Ground-space overlaps and the gap of a spin-2 chain with a deformed double valence bond

On an infinite chain with the spin-2 states |2⟩, |1⟩, |0⟩, |−1⟩, |−2⟩, Ω has amplitudes ⋯A(s₁)A(s₂)⋯, where
A(2) = [[0,0,6], [0,0,0], [0,0,0]]
A(1) = [[0,3,0], [0,0,−3], [0,0,0]]
A(0) = [[1,0,0], [0,−3,0], [0,0,1]]
A(−1) = [[0,0,0], [−1,0,0], [0,1,0]]
A(−2) = [[0,0,0], [0,0,0], [1,0,0]]
In H = Σhᵢ, each h projects 2 adjacent sites on the kernel of their density matrix in Ω. Bound the bulk gap Δ.

All bounds are rounded outwards (lower ones down, upper ones up). Percentages come from the printed bounds.

The entries of A(s₁)A(s₂) give the 2-site states that occur in Ω:
(1,1): 6|2,−2⟩ − 3|1,−1⟩ + |0,0⟩
(1,2): 6|2,−1⟩ − 9|1,0⟩ + 3|0,1⟩
(1,3): 6|2,0⟩ − 9|1,1⟩ + 6|0,2⟩
(2,1): −3|1,−2⟩ + 3|0,−1⟩ − |−1,0⟩
(2,2): −3|1,−1⟩ + 9|0,0⟩ − 3|−1,1⟩
(2,3): −3|1,0⟩ + 9|0,1⟩ − 6|−1,2⟩
(3,1): |0,−2⟩ − |−1,−1⟩ + |−2,0⟩
(3,2): |0,−1⟩ − 3|−1,0⟩ + 3|−2,1⟩
(3,3): |0,0⟩ − 3|−1,1⟩ + 6|−2,2⟩
They span 9 of 25 dimensions. Products of length 2 span all 3×3 matrices and 3 sites have exactly 9 zero-energy states. So on any longer stretch those differ only by their end indices, and Ω is the infinite chain's only one.

Lower bounds. Let εₘ be the least nonzero level of m consecutive terms with open ends. Terms more than 1 apart commute, so their products are ≥ 0, and ‖h‖ ≤ 1. Squaring the block and adding its translates, as Knabe did, then gives Δ ≥ (mεₘ − 1)/(m − 1), which no length below makes positive. A semidefinite program also finds a γ for which H² − γH splits into positive m-term pieces and positive distant products, so Δ ≥ γ.
m | largest matrix | εₘ ≥ | unknowns in the program | γ | seconds
2 | 19 | 0.0972 | 21 | fails (≈ −0.66) | 0.05
3 | 85 | 0.1129 | 768 | 0.0237 | 0.9
4 | 381 | 0.1033 | – | not run | 0.5

The transfer map E(X) = ΣA(s)XA(s)ᵀ is [[1,9,36], [1,9,9], [1,1,1]] on X₁₁,X₂₂,X₃₃, [[−3,−9], [−1,−3]] on X₁₂,X₂₃ (likewise transposed) and 1 on X₁₃ (likewise transposed). From (x + 6)²x²(x − 1)²(x³ − 11x² − 35x + 216) = 0 its top eigenvalue is λ = 12.42, with left eigenvector L = diag(1, 4.622, 6.796) and right R = diag(1, 0.6801, 0.1471). The next in modulus is −6, so the correlation length is 1.37.

Inner products of n-site ground states are entries of Eⁿ, here block by block:
E²: [[46,126,153], [19,99,126], [3,19,46]]; [[18,54], [6,18]]; 1
E³: [[325,1701,2943], [244,1188,1701], [68,244,325]]; [[−108,−324], [−36,−108]]; 1
They fix δ = ‖G_XY G_YZ − G_XYZ‖, where G projects on the zero-energy states of adjacent stretches X, Y, Z. Following Fannes, Nachtergaele and Werner, cover the chain by blocks XY of m terms, s = |X| = |Z| sites apart. Each is at least εₘ(1 − G), and those projectors add up to an operator with gap at least 1 − 2δ. Averaging over the s placements gives Δ ≥ (s/m)εₘ(1 − 2δ):
2+1+2 sites: δ ≤ 0.727, no bound
2+2+2 sites: δ ≤ 0.292, Δ ≥ (2/3)·0.1129·0.416 ≥ 0.0313
3+2+3 sites: δ ≤ 0.298, Δ ≥ (3/4)·0.1033·0.404 ≥ 0.0312
Nachtergaele's martingale method instead sorts an excitation by the leftmost site Z at which it leaves the ground space. If YZ has n sites and m terms, X is infinite and δ√n < 1, then Δ ≥ εₘ(1 − δ√n)²/m:
∞+2+1 sites: δ ≤ 0.299, δ√3 ≤ 0.518, Δ ≥ 0.0972·0.482²/2 ≥ 0.0112
∞+3+1 sites: δ ≤ 0.152, δ√4 ≤ 0.304, Δ ≥ 0.1129·0.696²/3 ≥ 0.0182
∞+4+1 sites: δ ≤ 0.0709, δ√5 ≤ 0.159, Δ ≥ 0.1033·0.841²/4 ≥ 0.0182

One site has density matrix [[0.083,0,0,0,0], [0,0.192,0,0,0], [0,0,0.474,0,0], [0,0,0,0.145,0], [0,0,0,0,0.106]]. A single mode Σₓe^(ikx)(Oₓ − ⟨O⟩)Ω is orthogonal to Ω, so Δ is at most its energy f/S, where f and S are the Fourier sums over all x of ⟨O₀†HOₓ⟩ and of the connected Cₓ = ⟨O₀†Oₓ⟩. Cₓ and S come from unrounded values. The 9 best distinct bounds from Sᶻ and the |s⟩⟨t|, with k the best multiple of π/2 or π/3 for each O:
O | ⟨O⟩ | C₀, C₁, C₂ | f | k | S | Δ ≤
Sᶻ | 0 | 1.09, −0.767, 0.307 | 0.3963 − 0.3963 cos k | π | 3.645 | 0.218
|2⟩⟨2| | 0.0829 | 0.0761, −0.00688, 0.0125 | 0.0644 − 0.00314 cos k | π | 0.124 | 0.545
|1⟩⟨0| | 0 | 0.474, −0.0463, 0.0382 | 0.4096 + 0.05315 cos k | π | 0.7149 | 0.499
|0⟩⟨1| | 0 | 0.192, −0.0463, 0.0382 | 0.155 + 0.00138 cos k | π | 0.432 | 0.356
|0⟩⟨0| | 0.474 | 0.249, 0.0986, 0.0288 | 0.2417 + 0.07033 cos k | 0 | 0.5264 | 0.593
|0⟩⟨−1| | 0 | 0.145, −0.0350, 0.0350 | 0.108 + 0.00223 cos k | π | 0.350 | 0.303
|−1⟩⟨0| | 0 | 0.474, −0.0350, 0.0350 | 0.5619 + 0.06222 cos k | π | 0.6796 | 0.736
|−2⟩⟨−1| | 0 | 0.145, 0, 0.00621 | 0.1490 + 0.01146 cos k | π | 0.1688 | 0.815
|−2⟩⟨−2| | 0.106 | 0.0951, −0.0113, 0.0135 | 0.0752 − 0.00571 cos k | π | 0.156 | 0.519
Optimizing a plane wave of one tensor that replaces the A's on 1, 2, 3 sites (36, 180, 900 parameters, 7 s) gives Δ ≤ 0.107, 0.0861, 0.0836 at k = π.

So 0.0313 ≤ Δ ≤ 0.0836, a width of 63% of the upper bound. Overlapping blocks reach 37% of the upper bound, and the martingale method 22%.